Casimir bounds for Fe₄ as a sulfide-bridged cubane

Site 1 is Fe³⁺ (s = 5/2); sites 2, 3, 4 are Fe²⁺ (s = 2). H = Σ J Sᵢ·Sⱼ over 6 bonds (model values, cm⁻¹):
J = 150 on 1–2, 1–3, 1–4, 2–3, 2–4, 3–4
Bound E₀, the lowest of its 750 energies, by splitting H into solvable pieces.

Bounds are rounded outwards (lower ones down, upper ones up). Gaps come from the printed bounds.

If H is a sum of pieces, E₀ is at least the sum of their lowest eigenvalues. S(A) sums the spins on the sites A, so S(A)² = Σ s(s+1) + 2Σ Sᵢ·Sⱼ. Two such spins of sizes a and b, coupled to c (written a ⊗ b → c), have S(A)·S(B) = [c(c+1) − a(a+1) − b(b+1)]/2. Images are under the 6 symmetries generated by (3 4) and (2 3).

Minimizing each bond, E₀ ≥ −3×150×2×(5/2 + 1) − 3×150×2×(2 + 1) = −5850. That would need S₂·S(1,3,4) = −7 − 2×6 = −19, below its minimum −15.

A star is a site with some of its neighbours. A linear program shares the couplings among stars:
  75 S₁·S(2,3,4) ≥ −75×(5/2)×(6 + 1) = −1312.5
  75 S₂·S(1,3,4) ≥ −75×2×(13/2 + 1) = −1125; likewise S₃·S(1,2,4) and S₄·S(1,2,3)
Pairs in several pieces get their full J: 2×75 = 150 on 1–2, 2–3 (and pairs equivalent by symmetry). So E₀ ≥ −1312.5 − 3×1125 = −4687.5. No weights do better: ⟨Sᵢ·Sⱼ⟩ = −35/6 on 1–2, 1–3, 1–4; −55/12 on 2–3, 2–4, 3–4 obeys all such inequalities at this energy. But it makes S(1,2,3,4)² = 26.75 + 2×(−3×35/6 − 3×55/12) = −35.75, below its minimum 0.75.

Adding triangles and tetrahedra:
  75 S(1,2,3,4)² ≥ 75×(1/2)×(3/2) = 56.25
Subtract the squares' s(s+1) terms, 75×8.75 + 225×6 = 2006.25. So E₀ ≥ 56.25 − 2006.25 = −1950.

Any state's mean energy bounds E₀ from above. A collinear state with 2, 3 down frustrates 1–4, 2–3 and gives −2×750 − 2×600 + 600 + 750 = −1350. In a coupled state Sᵢ acts as gᵢS(A) (projection theorem), with g = 1 at first. Joining A to B adds the energy K times the product S(A)·S(B), where K = Σ J gᵢgⱼ over the bonds between them:
  Align S(1,4) to 9/2: g = 4/9 for s = 2 and 5/9 for s = 5/2, inner bonds 150×5 = 750.
  Align S(2,3) to 4: g = 1/2, inner bonds 150×4 = 600.
  S(1,4) with S(2,3), 9/2 ⊗ 4 → 1/2: product (0.75 − 24.75 − 20)/2 = −22, K = 2×150×(1/2)×(5/9) + 2×150×(4/9)×(1/2) = 150, energy −3300.
So E₀ ≤ 750 + 600 − 3300 = −1950, with S = 1/2.

method | certified E₀ | relative gap to −1950.0
6 bonds | ≥ −5850.0 | 200%
+ 16 stars | ≥ −4687.5 | 140%
+ 5 triangles and tetrahedra | ≥ −1950.0 | 0
SDP, ⟨O†O⟩ ≥ 0 for O linear in the spins (2 moments, <0.1 s) | ≥ −2006.3 | 2.9%
SDP, O quadratic (8 moments, <0.1 s) | ≥ −2006.3 | 2.9%
collinear | ≤ −1350.0 | 31%
coupled | ≤ −1950.0 | 0

The bounds meet: E₀ = −1950 cm⁻¹ exactly, and the coupled state minimizes every piece of the last split at once.